The best order of 5 unequal line charges on a ring

5 classical particles move on a circle of radius 1: 3 of kind A (charge q = 1), 1 of kind B (charge q = 2) and 1 of kind C (charge q = 9). A pair at chord distance r adds −qq′ ln r. Find the order in the ground state, and enclose its energy E₀.

Bounds, including the cost of other orders, are rounded outwards (lower ones down, upper ones up), and the closest rival's energy down and its slack up. Percentages come from the printed bounds.

Clusters first. Each pair is best off diametrically opposite, which gives AA 3 × (−0.6931), AB 3 × (−1.3863), AC 3 × (−6.2383), BC 1 × (−12.4766). So E₀ ≥ −37.43. The sum of a triple's three such pair energies has the minimum (certified as below) AAA −1.648 (×1), AAB −2.807 (×3), AAC −11.878 (×3), ABC −17.882 (×3). Each pair lies in 3 triples, and dividing the total by 3 gives E₀ ≥ −33.12. The 5 clusters of 4, divided by 3, give −30.11.

In a fixed cyclic order a pair's angle θ stays between 0 and 2π, and with r = 2 sin(θ/2) its energy has a second derivative of at least (1/4)qq′. Under shifts δ with Σqδ = 0, the pairs' Taylor terms ½ × (1/4)qq′(δ − δ′)² add up to (7/4)Σqδ², as Σq = 14. So trial angles with net torques G (per radian) bound their whole order by E ≥ E_trial − Σ (1/7)G²/q. Take AABAC at 0, 35, 80, 130, 245 degrees. For each later particle, a row gives the distance, the pair energy and the torque on that particle, each calculated from the angles.
A₁ | 0.601, 0.5085, 1.5858 | 1.286, −0.5024, 1.1918 | 1.813, −0.5948, 0.2332 | 1.687, −4.7054, −2.8668
A₂ | 0.765, 0.5348, 2.4142 | 1.475, −0.3884, 0.4582 | 1.932, −5.9263, −1.2058
B₃ | 0.845, 0.3363, 2.1445 | 1.983, −12.322, 1.1849
A₄ | 1.687, −4.7054, 2.8668
particle | G | slack
A₁ | −0.144 | 0.0030
A₂ | −0.0808 | 0.00093
B₃ | 0.2766 | 0.0055
A₄ | −0.0309 | 0.00014
C₅ | −0.0209 | 6.9×10⁻⁶
The rows' pair energies sum to −5.2941 − 5.7799 − 11.9857 − 4.7054. The minimum for AABAC is therefore in [−27.7747, −27.7651].

trial for AABAC | lower | upper | gap/(Σ_pairs qq′)
equal spacing | −31.7 | −23.6 | 15%
equilibrium rounded to 5° | −27.7747 | −27.7651 | 0.018%
equilibrium rounded to 1° | −27.77001 | −27.76913 | 0.0016%
equilibrium rounded to 0.1° | −27.769464 | −27.769451 | 2.4×10⁻⁵%
Here Σ_pairs qq′ = 54. Measured from the final upper bound, the cluster bounds leave 18%, 9.9% and 4.3%.

The closest rival, AAABC, taken at 0, 35, 70, 115, 245, has the torques −0.07, 0.014, −0.311, 0.046, 0.321, so it can't go below its energy less its slack, −27.7010 − 0.0164 = −27.7174. Certifying all 2 orders (up to rotation and reflection) at their equilibria, in interval arithmetic, took under 0.01 s.
rank | order | spacings, each to the nearest degree | E, at least
1 | AABAC | 36, 47, 49, 115, 114 | −27.769457
2 | AAABC | 35, 34, 47, 131, 114 | −27.7088
The first equilibrium's energy is at most −27.769456. So −27.769457 ≤ E₀ ≤ −27.769456, and the ground state is AABAC. Any inequivalent order costs at least 0.060 more, about 0.11% of Σ_pairs qq′.